The cost of spin 35/2 in Hf³⁵⁺

In atomic units and in the continuum, 37 electrons around a fixed charge 72 have H = Σ (pᵢ²/2 − 72/rᵢ) + Σ 1/rᵢⱼ, with 666 pairs. E is the lowest energy, and E′ the lowest with 36 spins up and 1 down (total spin at least 35/2). Bound Δ = E′ − E.

Final and intermediate bounds are rounded outwards (lower ones down, upper ones up), with their coefficients rounded in the safe direction. Percentages come from the printed numbers.

1. Bare shells. Each spin has n² places at −2592/n². Freely filled, the shells hold 2, 8, 18, 9. At spin 35/2 they hold 1, 4, 9, 16, 6 up and 1 down. Without repulsion,
E ≥ −2592·(2 + 8/4 + 18/9 + 9/16) = −17010,
E′ ≥ −2592·(2 + 4/4 + 9/9 + 16/16 + 6/25) ≥ −13583.

2. Screened shells. Let v = δ/(e^(δr) − 1). Lowering the centrifugal 1/r² to v² + δv makes −72v solvable (Eckart), with levels −(72/n − nδ/2)²/2 for all ℓ < n. Once n²δ ≥ 144 a level counts as 0, which is higher. The two fillings give at least
S = −(72 − δ/2)² − 4(36 − δ)² − 9(24 − 3δ/2)² = −15552 + 1008δ − 49δ²/2, if δ ≥ 9, which unbinds n = 4 and leaves 9 of the 37 at zero energy;
S′ = −(72 − δ/2)² − 2(36 − δ)² − (9/2)(24 − 3δ/2)² − 8(18 − 2δ)² = −12960 + 1116δ − 355δ²/8, if δ ≥ 5.76, which unbinds n = 5 and leaves 6 of the 37 at zero energy.
A cloud with potential Q(1/r − v) turns p²/2 − 72/r into Q/72 of the screened operator plus 1 − Q/72 of the bare one, and each is filled separately.

3. Onsager's inequality. The kernel (1 − e^(−μr))/r < 1/r is positive definite, and completing its square about a potential u(r)/r with u(0) = 0 gives Σ 1/rᵢⱼ ≥ Σ u(rᵢ)/rᵢ − ½∫(u′² + u″²/μ²)dr − 37μ/2. For u = Q(1 − rv) the integral term is Q²(δ + δ³/(5μ²))(15 − π²)/36, and (15 − π²)/36 < 1/7. Here and below, the rows show each energy's best Q from a scan of integers, and one other.
Q = 37, μ = 1.6δ: E ≥ (37/72)S − (35/72)·17010 − (1369/7 + 1369/(35·1.6²) + 37·1.6/2)δ ≥ −16261 + 277.5δ − 12.60δ², at least −14734 for δ = 11.
Q = 41, μ = 1.7δ: E ≥ (41/72)S − (31/72)·17010 − (1681/7 + 1681/(35·1.7²) + 37·1.7/2)δ ≥ −16180 + 285.7δ − 13.96δ², at least −14719 for δ = 10.
Q = 37, μ = 1.6δ: E′ ≥ (37/72)S′ − (35/72)·13583 − (1369/7 + 1369/(35·1.6²) + 37·1.6/2)δ ≥ −13263 + 333.0δ − 22.81δ², at least −12048 for δ = 7.3.
Q = 41, μ = 1.7δ: E′ ≥ (41/72)S′ − (31/72)·13583 − (1681/7 + 1681/(35·1.7²) + 37·1.7/2)δ ≥ −13229 + 347.2δ − 25.27δ², at least −12037 for δ = 6.9.

4. Trial states. For this bound, take the fillings 1s² 2p⁶ 2s² 3d¹⁰ 3s² 3p⁶ 4f⁹ and 1s² 2p³ 2s¹ 3d⁵ 3s¹ 3p³ 4f⁷ 4s¹ 4p³ 4d⁵ 5g⁶, which needn't be the atom's own. Average over determinants and drop exchange. By Newton's theorem each pair repels by at most ⟨1/r⟩ of its later member, so each subshell sees a point charge Z* and can be hydrogenic. Within a nodeless one there is a further factor 1 − C(4n, 2n)/16ⁿ, at most 5/8 for 1s, 0.73 for 2p, 0.78 for 3d, 0.81 for 4f and 0.83 for 5g. Some combination of hydrogenic 3d and 4d is orthogonal to the 3d already chosen, and serves as 4d with energy at most −Z*²/32; likewise for 2s, 3s, 3p, 4s and 4p.
1s²: Z* = 72 − 5/16 = 71.6875, energy −2·71.6875²/2 ≤ −5139
2p⁶: Z* = 72 − 2 − 2.5·0.73 = 68.175, energy −6·68.175²/8 ≤ −3485
2s²: Z* = 72 − 8 − 0.5 = 63.5, energy −2·63.5²/8 ≤ −1008
3d¹⁰: Z* = 72 − 10 − 4.5·0.78 = 58.49, energy −10·58.49²/18 ≤ −1900
3s²: Z* = 72 − 20 − 0.5 = 51.5, energy −2·51.5²/18 ≤ −294
3p⁶: Z* = 72 − 22 − 2.5 = 47.5, energy −6·47.5²/18 ≤ −752
4f⁹: Z* = 72 − 28 − 4·0.81 = 40.76, energy −9·40.76²/32 ≤ −467
The sum gives E ≤ −13045.
1s²: Z* = 72 − 5/16 = 71.6875, energy −2·71.6875²/2 ≤ −5139
2p³ (3↑, 0↓): Z* = 72 − 2 − 0.73 = 69.27, energy −3·69.27²/8 ≤ −1799
2s¹ (1↑, 0↓): Z* = 72 − 5 = 67, energy −67²/8 ≤ −561
3d⁵ (5↑, 0↓): Z* = 72 − 6 − 2·0.78 = 64.44, energy −5·64.44²/18 ≤ −1153
3s¹ (1↑, 0↓): Z* = 72 − 11 = 61, energy −61²/18 ≤ −206
3p³ (3↑, 0↓): Z* = 72 − 12 − 1 = 59, energy −3·59²/18 ≤ −580
4f⁷ (7↑, 0↓): Z* = 72 − 15 − 3·0.81 = 54.57, energy −7·54.57²/32 ≤ −651
4s¹ (1↑, 0↓): Z* = 72 − 22 = 50, energy −50²/32 ≤ −78
4p³ (3↑, 0↓): Z* = 72 − 23 − 1 = 48, energy −3·48²/32 = −216
4d⁵ (5↑, 0↓): Z* = 72 − 26 − 2 = 44, energy −5·44²/32 ≤ −302
5g⁶ (6↑, 0↓): Z* = 72 − 31 − 2.5·0.83 = 38.925, energy −6·38.925²/50 ≤ −181
The sum gives E′ ≤ −10866.

Result: Δ ≥ 13045 − 12037 = 1008 and Δ ≤ 14719 − 10866 = 3853. So the ground state of Hf³⁵⁺ has spin at most 33/2. The bare shells alone give Δ ≥ −538, so the proof needs the screening. The interval from 1008 to 3853 is 83.0% as wide as the bare value of Δ, which step 1 puts at 17010 − 13583 = 3427. A numerical mean field gives −13625 and −11271, so Δ ≈ 2354 (uncertified).

Second case. The cost of spin 35/2 in Fl⁷⁷⁺. 37 electrons around a fixed charge 114 have H = Σ (pᵢ²/2 − 114/rᵢ) + Σ 1/rᵢⱼ, with 666 pairs.

1. Bare shells. Each spin has n² places at −6498/n². Freely filled, the shells hold 2, 8, 18, 9. At spin 35/2 they hold 1, 4, 9, 16, 6 up and 1 down. Without repulsion,
E ≥ −6498·(2 + 8/4 + 18/9 + 9/16) = −341145/8 ≥ −42650,
E′ ≥ −6498·(2 + 4/4 + 9/9 + 16/16 + 6/25) ≥ −34050.

2. Screened shells. The two fillings give at least
S = −(114 − δ/2)² − 4(57 − δ)² − 9(38 − 3δ/2)² = −38988 + 1596δ − 49δ²/2, if δ ≥ 57/4, which unbinds n = 4 and leaves 9 of the 37 at zero energy;
S′ = −(114 − δ/2)² − 2(57 − δ)² − (9/2)(38 − 3δ/2)² − 8(57/2 − 2δ)² = −32490 + 1767δ − 355δ²/8, if δ ≥ 9.12, which unbinds n = 5 and leaves 6 of the 37 at zero energy.

3. Onsager's inequality. The kernel (1 − e^(−μr))/r < 1/r is positive definite, and completing its square about a potential u(r)/r with u(0) = 0 gives Σ 1/rᵢⱼ ≥ Σ u(rᵢ)/rᵢ − ½∫(u′² + u″²/μ²)dr − 37μ/2.
Q = 37, μ = 1.6δ: E ≥ (37/114)S − (77/114)·42650 − (1369/7 + 1369/(35·1.6²) + 37·1.6/2)δ ≥ −41470 + 277.5δ − 7.952δ², at least −39060 for δ = 17.
Q = 41, μ = 1.7δ: E ≥ (41/114)S − (73/114)·42650 − (1681/7 + 1681/(35·1.7²) + 37·1.7/2)δ ≥ −41340 + 285.7δ − 8.812δ², at least −39030 for δ = 16.
Q = 37, μ = 1.6δ: E′ ≥ (37/114)S′ − (77/114)·34050 − (1369/7 + 1369/(35·1.6²) + 37·1.6/2)δ ≥ −33550 + 333.0δ − 14.41δ², at least −31630 for δ = 12.
Q = 41, μ = 1.7δ: E′ ≥ (41/114)S′ − (73/114)·34050 − (1681/7 + 1681/(35·1.7²) + 37·1.7/2)δ ≥ −33490 + 347.2δ − 15.96δ², at least −31610 for δ = 11.

4. Trial states.
1s²: Z* = 114 − 5/16 = 113.6875, energy −2·113.6875²/2 ≤ −12924
2p⁶: Z* = 114 − 2 − 2.5·0.73 = 110.175, energy −6·110.175²/8 ≤ −9103
2s²: Z* = 114 − 8 − 0.5 = 105.5, energy −2·105.5²/8 ≤ −2782
3d¹⁰: Z* = 114 − 10 − 4.5·0.78 = 100.49, energy −10·100.49²/18 ≤ −5610
3s²: Z* = 114 − 20 − 0.5 = 93.5, energy −2·93.5²/18 ≤ −971
3p⁶: Z* = 114 − 22 − 2.5 = 89.5, energy −6·89.5²/18 ≤ −2670
4f⁹: Z* = 114 − 28 − 4·0.81 = 82.76, energy −9·82.76²/32 ≤ −1926
The sum is −35986, and rounding up, E ≤ −35980.
1s²: Z* = 114 − 5/16 = 113.6875, energy −2·113.6875²/2 ≤ −12924
2p³ (3↑, 0↓): Z* = 114 − 2 − 0.73 = 111.27, energy −3·111.27²/8 ≤ −4642
2s¹ (1↑, 0↓): Z* = 114 − 5 = 109, energy −109²/8 ≤ −1485
3d⁵ (5↑, 0↓): Z* = 114 − 6 − 2·0.78 = 106.44, energy −5·106.44²/18 ≤ −3147
3s¹ (1↑, 0↓): Z* = 114 − 11 = 103, energy −103²/18 ≤ −589
3p³ (3↑, 0↓): Z* = 114 − 12 − 1 = 101, energy −3·101²/18 ≤ −1700
4f⁷ (7↑, 0↓): Z* = 114 − 15 − 3·0.81 = 96.57, energy −7·96.57²/32 ≤ −2040
4s¹ (1↑, 0↓): Z* = 114 − 22 = 92, energy −92²/32 ≤ −264
4p³ (3↑, 0↓): Z* = 114 − 23 − 1 = 90, energy −3·90²/32 ≤ −759
4d⁵ (5↑, 0↓): Z* = 114 − 26 − 2 = 86, energy −5·86²/32 ≤ −1155
5g⁶ (6↑, 0↓): Z* = 114 − 31 − 2.5·0.83 = 80.925, energy −6·80.925²/50 ≤ −785
The sum gives E′ ≤ −29490.

Result: Δ ≥ 35980 − 31610 = 4370 and Δ ≤ 39030 − 29490 = 9540. So the ground state of Fl⁷⁷⁺ has spin at most 33/2. The bare shells already prove this, with Δ ≥ 1930. The interval from 4370 to 9540 is 60.1% as wide as the bare value of Δ, which step 1 puts at 42650 − 34050 = 8600. A numerical mean field gives −37073 and −30245, so Δ ≈ 6828 (uncertified).